Weighted clusters for a compass-type model on the J₁–J₂ Lieb lattice, K = (−1, −0.8)

Spins 1/2 with Pauli matrices σ = (X, Y, Z) sit on the infinite J₁–J₂ Lieb lattice. Its 2D cell has three sites (A1, A2, B), and B(0,1) is B shifted by (0,1) cells. Each cell's eight bonds form two symmetry classes:
class 1, K₁ = −1: x-bonds A1–B, A1–B(0,1); y-bonds A2–B, A2–B(−1,0) (first neighbours, making a connected net)
class 2, K₂ = −0.8: z-bonds A1–A2, A1–A2(1,0), A1–A2(0,1), A1–A2(1,1) (second neighbours, making a connected net)
H = Σ K σᵞᵢσᵞⱼ counts each bond once. Here γ is the bond's own axis. Bound the ground-state energy per site, e.

Bounds are rounded outwards (lower ones down, upper ones up), and a tiny safety margin can shift even round values. Unless stated otherwise, gaps and percentages come from the printed numbers.

Let k₁, k₂ be the means of ⟨σᵞσᵞ⟩ over each class. Then e = −(4/3)k₁ − (16/15)k₂. A symmetry that permutes the bonds' axes permutes X, Y and Z with them, by a rotation that includes time reversal if the permutation is odd. A site's half of its bonds splits by axis into anticommuting sums, with norms (1, 1.6) at A1 and (1, 1) at B. Their squares add, so e ≥ −(2/3)√(1² + 1.6²) − (1/3)√(1² + 1²) ≥ −1.7293.

Any state bounds e from above. These repeat a unit along the given cell vectors, perhaps with commuting or disjoint gates on top, so that interval arithmetic can evaluate them on the infinite lattice.
optimized unit | repeated by | e ≤
three unentangled spins | (1,0) (0,1) | −1.275 + 10⁻⁶
three spins with 8 commuting gates exp(−iθSᶻSᶻ), one a bond, in local axes | (1,0) (0,1) | −1.3419
one 15-site cluster | (2,−1) (1,2) | −1.3326
one 15-site cluster joined by three 4-site gates | (2,−1) (1,2) | −1.3518

For Anderson's cluster bound, spread one cell's total couplings, −4 for k₁ and −3.2 for k₂, over the matching terms in a cluster, to make an operator W. Averaged over its symmetry copies, ⟨W⟩ = 3e in the ground state, so e ≥ λ/3 for its lowest eigenvalue λ. The weights can be tuned, and other terms added with weights that cancel over equivalent places, since neither changes that average. These are six of 48 clusters tried with tuned weights, each the best trade-off of bound and simplicity in its size range, except IV, picked as a weaker contrast:
I, a triangle: A1, A2, B
II, a triangle with four of its eight neighbours: A1, A2, B, A1(−1,0), A2(0,1), B(−1,0), B(0,1)
III, a triangle with six of its eight neighbours: A1, A2, B, A1(0,−1), A2(1,0), A1(−1,0), A2(0,1), B(−1,0), B(0,1)
IV, B with its four neighbours and four further sites: B, A1, A2, A1(0,−1), A2(1,0), B(1,0), B(−1,0), B(0,1), B(0,−1)
V, a triangle with its eight neighbours: A1, A2, B, A1(0,−1), A2(1,0), A1(−1,0), A2(0,1), B(−1,0), B(0,1), A1(−1,−1), A2(1,1)
VI, B with its four neighbours and eight further sites: B, A1, A2, A1(0,−1), A2(1,0), B(1,0), B(−1,0), B(0,1), B(0,−1), A1(0,1), A2(−1,0), A1(0,−2), A2(2,0)

The table has certified lower bounds on e, with the number of free weights in brackets. The gap is from a row's best bound to the best trial state's energy, relative to that energy's magnitude, 1.3518.
cluster | sites | bonds by class | equal weights | tuned weights | added pair terms | added four-site terms | gap | seconds
I | 3 | 2+1 | −1.4237 | none free | none free | not run | 5.3% | <0.1
II | 7 | 6+4 | −1.4277 | −1.3993 (4) | −1.3993 (17) | not run | 3.5% | 0.2
III | 9 | 8+7 | −1.4028 | −1.3890 (7) | −1.3890 (28) | not run | 2.8% | 0.5
IV | 9 | 8+4 | −1.4525 | −1.4101 (1) | −1.4101 (3) | none free | 4.3% | 0.5
V | 11 | 10+9 | −1.4203 | −1.3856 (9) | −1.3834 (52) | not run | 2.3% | 13
VI | 13 | 12+4 | −1.6786 | −1.4101 (2) | −1.3815 (12) | not run | 2.2% | 12
On VI, tuned weights close 82% of the gap from −1.6786 and added pair terms 8.8%. The 7 sites of II beat the 9 of IV by 0.0108.

Number the sites of V from 1 to 11. Each row's terms share its weight evenly.
for | terms | equal weight | mean in a ground state of that W | tuned weight
k₁ | 1–3, 2–3 | −0.8 | 0.366 | −1.7
k₁ | 1–9, 2–8 | −0.8 | 0.317 | −1.1
k₁ | 3–4, 3–5 | −0.8 | 0.421 | −0.6
k₁ | 6–8, 7–9 | −0.8 | 0.508 | −0.3
k₁ | 8–10, 9–11 | −0.8 | 0.695 | −0.3
k₂ | 1–2 | −16/45 | 0.820 | −1.1
k₂ | 1–5, 2–4 | −32/45 | 0.810 | −1
k₂ | 1–7, 2–6 | −32/45 | 0.771 | −0.7
k₂ | 1–11, 2–10 | −32/45 | 0.630 | −0.5
k₂ | 4–5 | −16/45 | 0.798 | 0
k₂ | 6–7 | −16/45 | 0.755 | 0.1
Equal weights let k₁ be 0.317 on 1–9 but 0.695 on the equivalent 8–10. Tuning gives these two terms the weights −0.55 and −0.15, and both means become 0.427 in a mixture of the tuned W's lowest states. With these rounded weights, interval Cholesky factorization proves W ≥ −4.1577, so e ≥ −1.3859. The table's −1.3856 comes from a separate certificate, with the weights tuned to seven decimals.

That optimum still tells apart operators that the lattice makes equivalent. Added terms equalize the sets (a), (b) and (c) in turn, each the best of up to four tried, using three of the 43 further free weights.
set | added terms | mean just before its turn | weight
(a) | Z₂Z₇, Z₁Z₆ | 0.765 | −0.23
(a) | Z₅Z₁₁, Z₄Z₁₀ | 0.783 | 0.23
(b) | Z₂Z₁₁, Z₁Z₁₀ | 0.766 | −0.22
(b) | Z₄Z₆, Z₅Z₇ | 0.781 | 0.22
(c) | Z₂Z₅, Z₁Z₄ | 0.771 | −0.19
(c) | Z₇Z₁₁, Z₆Z₁₀ | 0.792 | 0.19
The eleven earlier weights are now −1.69, −1.2, −0.53, −0.3, −0.28, −0.96, −0.86, −0.72, −0.62, −0.08, 0.04. With this rounding, W ≥ −4.1516, so e ≥ −1.3839, a gain of 0.002. With unrounded weights, the three steps bring 42%, 24% and 34% of the gain. The table's −1.3834 comes from a separate certificate, with all 52 free weights tuned to seven decimals.

The best lower bound is the table's entry for VI with added pair terms, whose certificate isn't printed. So −1.3815 ≤ e ≤ −1.3518, which is 0.0768 to 0.1065 below the unentangled state's −1.275. Diagonalizing 12 sites with periods (2,0) (0,2) gives an uncertified −1.3799.
uncertified mean | optimum of cluster VI | best trial state | difference × coefficient in e
k₁ | 0.4219 | 0.3840 | 0.0505
k₂ | 0.7678 | 0.7873 | −0.0208
The last column adds up to 0.0297, which is cluster VI's gap.

Retuning cluster V, without added terms, at other values of K₂ gives these bounds, beside its uncertified means:
K₂ | e ≥ | k₁ | k₂
−1.4 | −2.0639 | 0.28 | 0.90
−1.2 | −1.8268 | 0.32 | 0.87
−1 | −1.5992 | 0.37 | 0.83
−0.6 | −1.1951 | 0.50 | 0.65
−0.4 | −1.0467 | 0.61 | 0.44
0 | −0.9429 | 0.71 | 0.0001
Used as a trial state at another K₂, the original ground state has energy e + ((4/3)k₂)(K₂ + 0.8), which can't be below that row's bound. Since e ≤ −1.3518, K₂ = −0.6 gives k₂ ≥ (−1.1951 + 1.3518)/(4/15) ≥ 0.587 and K₂ = −1.4 gives k₂ ≤ (−2.0639 + 1.3518)/(−0.8) ≤ 0.891.